Slowest relaxation of a stirred mixture of 3 species

N particles react by
2A ⇌ 2B, k = 1 forward, 1 back
2A ⇌ 2C, k = 2 forward, 2 back
A + C ⇌ 2B, k = 1 forward, 1 back
A + C ⇌ 2C, k = 1 forward, 1 back
at rates k·nn′/N, or k·n(n − 1)/N for like reactants. Bound the master equation's least nonzero decay rate Δ, over all compositions, as N → ∞.

All bounds are rounded outwards (lower ones down, upper ones up). The percentage width comes from the printed bounds.

Write dp/dt = −Hp/N. Detailed balance holds at A:B:C = 1:1:1, so H is similar to a sum of positive terms hᵢⱼ, one for each pair of particles. Two particles: H = [[6,0,−2,−4], [0,2,−2,−2], [−2,−1,4,0], [−4,−1,0,6]] on AA,AC,BB,CC; and H = 0 on any other pair. So a pair term has norm at most 10.52.

Upper bounds. The fractions obey a′ = −6a² − 2ac + 3b² + 5c², b′ = 2a² + 2ac − 4b², c′ = 4a² + b² − 5c². Near an equilibrium, linear observables are eigenfunctions up to an error of order 1/√N, so each nonzero eigenvalue x of the linearized dynamics is at least Δ. Its matrix is minus the Jacobian. For example, by composition A:B:C,
1:1:1 has [[14,−6,−8], [−6,8,−2], [−8,−2,10]]/3, x(3x² − 32x + 76) = 0, so Δ ≤ (16 − 2√7)/3 ≤ 3.56950.

Lower bounds. H² sums products of pair terms that coincide (≥ 0), share one particle (T) or are disjoint (R ≥ 0). If T + tR ≥ κH for n particles and some fixed t, averaging over the n-subsets of N particles gives T + tR(n − 3)/(N − 3) ≥ κH(N − 2)/(n − 2). For large N the left side is at most H², so Δ ≥ κ/(n − 2). For n = 3, κ is the least generalized eigenvalue away from the zero mode. On the classes of connected states on which H acts:
AAA,AAC,ABB,ACC,BBC,CCC: H = [[18,0,−2,−4,0,0], [0,10,−2,−2,−2,−12], [−6,−2,4,0,0,0], [−12,−2,0,10,−2,−6], [0,−2,0,−2,4,0], [0,−4,0,−2,0,18]], T = [[216,0,−24,−64,8,24], [0,88,−16,−8,−4,−180], [−72,−16,10,18,4,24], [−192,−8,18,98,−12,−96], [24,−4,4,−12,2,6], [24,−60,8,−32,2,222]], 11κ⁵ − 350κ⁴ + 3512κ³ − 10336κ² − 8144κ + 32704 = 0, κ = −1.642
AAB,ABC,BBB,BCC: H = [[6,0,−6,−4], [0,2,−6,−2], [−2,−1,12,0], [−4,−1,0,6]], T = [[8,4,−48,0], [8,4,−48,0], [−16,−8,96,0], [0,0,0,0]], κ²(κ − 8) = 0, κ = 0
That proves nothing.
For n = 4, t = 1, κ is the least generalized eigenvalue away from the zero mode. On the classes of connected states on which H acts:
the 9 states connected to AAAA: κ = 2.538
AAAB,AABC,ABBB,ABCC,BBBC,BCCC: H = [[18,0,−6,−4,0,0], [0,10,−6,−2,−6,−12], [−6,−2,12,0,0,0], [−12,−2,0,10,−6,−6], [0,−2,0,−2,12,0], [0,−4,0,−2,0,18]], T + R = [[240,8,−120,−64,24,24], [24,104,−96,0,−60,−180], [−120,−32,126,18,12,24], [−192,0,54,106,−84,−96], [24,−20,12,−28,102,6], [24,−60,24,−32,6,222]], 11κ⁵ − 526κ⁴ + 9552κ³ − 81704κ² + 327296κ − 490112 = 0, κ = 4.023
So Δ ≥ 1.26.

Lower bounds on Δ as n grows. Knabe's version uses only the n-particle gap ε and the pair term's norm, and the other columns are κ/(n − 2):
n | largest matrix | gap ε of H ≥ | Knabe (ε − 10.52)/(n − 2) | t = 0 | t = 1 | t = 100 | seconds
3 | 6 | 2.922 | none | fails (≈ −1.6) | fails (≈ −1.6) | fails (≈ −1.6) | 0.02
4 | 9 | 6.569 | none | fails (≈ −0.38) | 1.26 | 2.01 | 0.02
5 | 12 | 12.11 | 0.53 | 1.12 | 2.47 | 3.34 | 0.03
7 | 20 | 19.57 | 1.81 | 1.88 | 2.98 | 3.540 | 0.03
10 | 36 | 31.08 | 2.57 | 1.88 | 3.30 | 3.5654 | 0.04
15 | 72 | 49.18 | 2.97 | 1.88 | 3.42 | 3.5676 | 0.07
25 | 182 | 84.94 | 3.23 | 1.88 | 3.493 | 3.56849 | 0.3

So 3.56849 ≤ Δ ≤ 3.56950, a width of 0.028% of the upper bound. A worst state (uncertified) at n = 25, t = 100 has mean composition 32:34:34%, against 33:33:33% (100% in all before rounding) for the best equilibrium above.